A one-dimensional cluster ABC with contact forces

The real line holds one particle A of mass 3, one particle B of mass 1 and one particle C of mass 5. H = Σpᵢ²/2mᵢ + Σgᵢⱼδ(xᵢ − xⱼ) over three pairs (ħ = 1), where g(AB) = −1, g(AC) = −1 and g(BC) = 0. Is ABC stable, and where is the bottom E of its spectrum?

Decimal bounds, including those on the margin of stability, are rounded outwards (lower ones down, upper ones up). Percentages come from the printed bounds.

A pair of reduced mass μ has the cusp exp(−κ|x|), with κ = −μg: κ(AB) = 1 × 3/4 = 3/4, κ(AC) = 1 × 15/8 = 15/8 and κ(BC) = 0 × 5/6 = 0. So AB is bound at −½ × 3/4 × 1 = −3/8 and AC is bound at −½ × 15/8 × 1 = −15/16.

Hall–Post: the internal kinetic energy is the sum of the pairs' relative ones with weights (mᵢ + mⱼ)/9, and each weight divides that pair's energy. That gives E ≥ −(3/8)/(4/9) − (15/16)/(8/9) = −243/128 ≥ −1.8985.

Barta: E is at least the least Hψ/ψ of any positive ψ. The product ψ of the three cusps cancels every δ, and decays in each gap at the rate a = Σκ of the pairs spanning it. With vᵢ = −∂ᵢ ln ψ/mᵢ, the three orderings up to reflection have
ordering | a | v | Hψ/ψ = −Σ½mv² | probability
ABC | 21/8, 15/8 | −7/8, 3/4, 3/8 | −147/128 − 9/32 − 45/128 = −57/32 | 1/7
ACB | 21/8, 3/4 | −7/8, 3/8, 3/4 | −147/128 − 45/128 − 9/32 = −57/32 | 5/14
BAC | 3/4, 15/8 | −3/4, −3/8, 3/8 | −9/32 − 27/128 − 45/128 = −27/32 | 1/2
The least value, in ABC and ACB, proves E ≥ −57/32 ≥ −1.7813. The probabilities go as 1/Πa, and averaging gives E ≤ −21/16 = −1.3125.

The v need not be a gradient. Squaring ∂ᵢ + mᵢvᵢ proves E ≥ −max Σ½mv² whenever the separation speeds of two neighbours, before and after their exchange, add up to at least −2g: 2 for AB, 2 for AC and 0 for BC. The optimum rounds to this, with v reversed and negated in mirror images.
ordering | v | Σ½mv²
ABC | −0.76, 0.68, 0.32 | 1.3536
ACB | −0.76, 0.32, 0.68 | 1.3536
BAC | −1.01, −0.45, 0.47 | 1.36605
In ACB, for instance, AC has 1.08 + 0.92 = 2 with CAB and CB has 0.36 − 0.36 = 0 with ABC. Hence E ≥ −1.36605.

For an upper bound, let the rate in a gap depend freely on the two groups that it separates: a = 2.5 for A–BC, 0.83 for B–AC and 2 for C–AB.
ordering | probability, rounded to sum to 1 | v | Σ½mv² | contacts Σga
ABC | 0.1557 | −5/6, 0.5, 0.4 | 1.567 | −2.5
ACB | 0.3752 | −5/6, 0.334, 0.83 | 1.665 | −2.5
BAC | 0.4691 | −0.83, −0.39, 0.4 | 0.9726 | −0.83 − 2 = −2.83
The unrounded entries give E ≤ −1.3298, and sums of 3, 8 and 24 such functions give −1.3350, −1.3404 and −1.3412 (0.54 s).

Against E ≤ −1.3412, relative gaps are 42% for Hall–Post, 33% for Barta and 1.3% for the unrounded v, whose bound is −1.3587 (8 ms). Uncertified, the optimum's multipliers (and the trial state) give probability 0.405 (0.441) to BAC, 0.417 (0.400) to ACB and 0.178 (0.159) to ABC, while ⟨δ⟩ is 0.81 (0.79) for AB, 1.90 (1.90) for AC and 0.57 (0.61) for BC.

Thresholds are −15/16 for B + AC, −3/8 for C + AB and 0 for A + BC. So ABC is stable, by at least 0.4037 and at most 0.4212, against B + AC.